The 1sσ level of SiH¹⁴⁺ at R = 0.1 bohr

An electron in ℝ³ has H = −½Δ − 14/r_A − 1/r_B in atomic units, with A and B fixed 0.1 apart. In ξ = (r_A+r_B)/0.1 and η = (r_B−r_A)/0.1, 1sσ has axial angular momentum m = 0, no node in ξ and no node in η. We enclose the 1sσ eigenvalue E.

Bounds are rounded outwards (lower ones down, upper ones up). Gaps and percentages come from the printed numbers, unless stated otherwise.

At R = 0 the level is the 1s state of charge 15, at −225/2. At large R, 1sσ becomes A's n = 1 parabolic state with n₁ = 0, n₂ = 0, at −98.

With E = −200p², 2r_Ar_B(H−E) splits into
X = −∂(ξ²−1)∂ + p²(ξ²−1) − 1.5ξ on ξ > 1 and Y = −∂(1−η²)∂ + p²(1−η²) − 1.3η on |η| < 1.
Let α be X's lowest eigenvalue, and β Y's lowest. Both grow with p, and they cancel at the p of 1sσ. So any p and λ with α ≥ λ ≥ −β prove E ≥ −200p², and the reverse inequalities prove the reverse.

For a lower bound take p = 0.733 and λ = −0.06, and put ν = 1.5/2p = 750/733 and x = 1.466(ξ−1). Expand in Laguerre functions, f = e^(−x/2) Σ cₖLₖ(x). X is the diagonal 2.932(k+1/2) − ν(ν−1) − 1.5, plus D†D with D = x d/dx + x/2 − 17/733. D†D is a sum of squares that link neighbouring k. Dropping the squares that reach k ≥ 2 can only lower X + 0.06. It leaves a diagonal tail ≥ 5.86 and this form, exact in the proof and rounded here:
0.002270c₀² + 2.934c₁² + (0.02319c₀ + c₁)².
Gaussian elimination, here and below on the exact form, gives the pivots 0.00281 (c₀), 3.74 (c₁). Each negative one counts an eigenvalue under λ, and with no negative pivot, α ≥ −0.06.

On series Σ (2l+1)uₗPₗ(η) of Legendre polynomials, Y − 0.06 has the form Σ [(2l+1)(l²+l−1.36)uₗ² + 1.3(l+1)(uₗ−uₗ₊₁)² + 0.537289(l+1)(l+2)(uₗ−uₗ₊₂)²/(2l+3)]. Dropping the squares that reach l ≥ 4 leaves a tail ≥ 18.64 and this symmetric 4×4 band matrix:
l | diagonal | to l+1 | to l+2 | pivot
0 | 0.2982 | −1.3 | −0.3582 | 0.298
1 | 6.465 | −2.6 | −0.6447 | 0.797
2 | 30.06 | −3.9 | – | 7.91
3 | 79.02 | – | – | 71.8
With no negative pivot, β ≥ 0.06 and E ≥ −200(0.733)² ≥ −107.5.

For an upper bound keep every square, but set the coefficients with k ≥ 2 or l ≥ 4 to zero, which can only raise α and β. At p = 0.728, λ = −0.07 and ν = 375/364, X + 0.07 gives
−0.005133c₀² + 2.907c₁² + (0.03022c₀ + c₁)² + (−0.9698c₁)²,
which is about −0.0042 at (c₀, c₁) = (1, 0), so α < −0.07. Y − 0.07 gives Σ [(2l+1)(l²+l−1.37)uₗ² + 1.3(l+1)(uₗ−uₗ₊₁)² + 0.529984(l+1)(l+2)(uₗ−uₗ₊₂)²/(2l+3)], which is about −0.20 at (u₀, u₁, u₂, u₃) = (24, 5, 1, 0). So β < 0.07 and E < −105.9.

Keeping N Laguerre and L Legendre terms, and tuning p, gives these bounds on E. The spreads are the distances between the two bounds on α, and on β, at the true p.
N | L | α spread | β spread | lower | upper | gap/(−E) | time
0 | 0 | – | – | −328 | none | – | 6 ms
2 | 2 | 4×10⁻⁵ | 0.5 | −152 | −105 | 44% | 9 ms
2 | 4 | 4×10⁻⁵ | 0.0008 | −106.727 | −106.670 | 0.053% | 7 ms
2 | 6 | 4×10⁻⁵ | 7×10⁻⁸ | −106.6737 | −106.6712 | 0.0023% | 9 ms
3 | 6 | 4×10⁻⁶ | 7×10⁻⁸ | −106.67211 | −106.67184 | 0.00025% | 7 ms
4 | 6 | 6×10⁻⁷ | 7×10⁻⁸ | −106.671956 | −106.671909 | 4.4×10⁻⁵% | 10 ms
5 | 8 | 1×10⁻⁷ | <10⁻¹¹ | −106.6719285 | −106.6719205 | 7.5×10⁻⁶% | 9 ms
The first row, with no squares, solves 2p + 0.75/p − 0.5625/p² = 2.8. With long cuts but one whole group of squares omitted, the bound is −191 without 1.3(1−η) (79% too low), −139 without p²(1−η²) (30% too low) and −106.710 without D†D (0.036% too low).

Uncertified, the eigenfunctions of X and Y for 1sσ have ⟨ξ⟩ = 1.693, ⟨ξ²⟩ = 3.344, ⟨η⟩ = 0.398 and ⟨η²⟩ = 0.402. So ⟨1/r_A⟩ = 20(1.693 + 0.398)/(3.344 − 0.402) = 14.2, ⟨1/r_B⟩ = 20(1.693 − 0.398)/(3.344 − 0.402) = 8.80. Their unrounded values give ⟨−½Δ⟩ = 101 and, by the virial theorem, dE/dR = 55.

Changing B's charge at R = 0.1, cuts that reach a gap of 0.01% before rounding give:
Z_B | p | N | L | E
0 | 0.70 | 1 | 5 | [−98.001, −97.999]
0.25 | 0.71 | 1 | 5 | [−100.15, −100.14]
0.5 | 0.72 | 2 | 5 | [−102.31, −102.30]
0.75 | 0.72 | 2 | 5 | [−104.49, −104.47]
1 | 0.73 | 2 | 5 | [−106.68, −106.67]
1.25 | 0.74 | 2 | 5 | [−108.89, −108.88]
1.5 | 0.75 | 2 | 5 | [−111.12, −111.10]
The lowest m = 0 level is concave in Z_B, with slope −⟨1/r_B⟩, so the chords beside 1 prove 8.72 ≤ ⟨1/r_B⟩ ≤ 8.88.